Stark shift of 3,3-dimethyldiazirine at 30 kV/cm

Treat 3,3-dimethyldiazirine (SMILES CC1(C)N=N1) as a rigid rotor with principal axes a, b and c, ignoring nuclear spin. Its calculated dipole (B3LYP/def2-SVPD) is 2.25 D along the a axis. With no angular momentum about the field, a state is a function of the field's direction n = (x, y, z) in the frame (a, b, c). In GHz, with its rounded rotational constants, a coupling of 0.5034 per D·kV/cm and L = −i n×∇ on the unit sphere,

H = 7.15 L_x² + 5.98 L_y² + 3.96 L_z² − 34x.

Bound its lowest eigenvalue E, and how well 30 kV/cm orients the dipole. All claims are about this model, not about experiment.

Bounds, including derived ones and any figure marked "at least", are rounded outwards (lower ones down, upper ones up). Gaps and percentages come from the printed bounds.

The field term alone gives E ≥ −34. To use the kinetic energy, take Barta's bound E ≥ min Hψ/ψ with ψ = exp(k·n). The linear part of this local energy is (9.94k_x − 34)x, when k_y = k_z = 0, and the rest is −7.15(n×k)_x² − 5.98(n×k)_y² − 3.96(n×k)_z². Cancelling the linear part, with k ≈ (3.42, 0, 0), proves E ≥ −70.0, worse than before. The better choice k = (1.5, 0, 0) has

Hψ/ψ ≈ −19.09x − 8.91y² − 13.455z².

Add 13.46(x² + y² + z² − 1), which is zero, and complete the squares:

13.46(x − 0.7091)² + 4.55y² + 0.005z² − 20.229.

Done in exact fractions, this gives E ≥ −20.23.

From above, k = (1.8, 0, 0) has |⟨n⟩| = coth 2|k| − 1/(2|k|) = 0.723717, with |k| = 1.80000, and energy (0.723717/1.80000)(4.97·1.8² − 34·1.8). Hence E ≤ −18.13.

For a convergent ladder, keep the spherical harmonics up to J, and within the rest replace the field term by its minimum, −34. That lowers H and leaves only shell J + 1 coupled; higher shells lie above 3.96(J + 2)(J + 3) − 34. At J = 0 the coupled levels solve E = −34²/[3(−24.06 − E)], the rest of shell 1 lies at −22.89 and −20.87, and the bound is the least of all these.

J | lower | Ritz (upper) | gap/|E| | time
0 | −36 | 0 | 197% | 5 ms
1 | −23.3 | −15.2 | 44% | 5 ms
2 | −18.46 | −17.97 | 2.7% | 6 ms
3 | −18.237 | −18.222 | 0.082% | 6 ms
4 | −18.23230 | −18.23208 | 0.0012% | 9 ms
5 | −18.232246 | −18.232243 | 1.6×10⁻⁵% | 8 ms

So the exponentials miss E by 11% from below and 0.56% from above, and the ladder passes them at J = 2 and J = 3. Second-order perturbation theory, −(34²/9.94)/3 = −38.8, is too low by at least 20. Harmonic libration about the field, with quanta 16.41 and 20.17, gives half their sum less 34, or −15.71, too high by at least 2.5.

E is concave in the field, and its slope against the relative field is −34⟨cos⟩, for the angle between dipole and field. At 29.7 and 30.3 kV/cm it is at least −17.98486 and −18.48011, against at most −18.23224 midway. So (−17.98486 + 18.23224)/0.01 ≤ 34⟨cos⟩ ≤ (−18.23224 + 18.48011)/0.01, and for 3,3-dimethyldiazirine ⟨cos⟩ lies in [0.7275, 0.7291]. The next eigenvalue of this H, 9.94 above E without a field, lies in [0.988710, 0.988744] by the last row's matrices, which is 19.2209 to 19.2210 above it.

Gaps and ratios use the printed bounds unless stated. Intermediate decimals and uncertified values are each rounded from full precision. The comparisons with E use the table's best bounds, which are tighter than the worked exponentials'.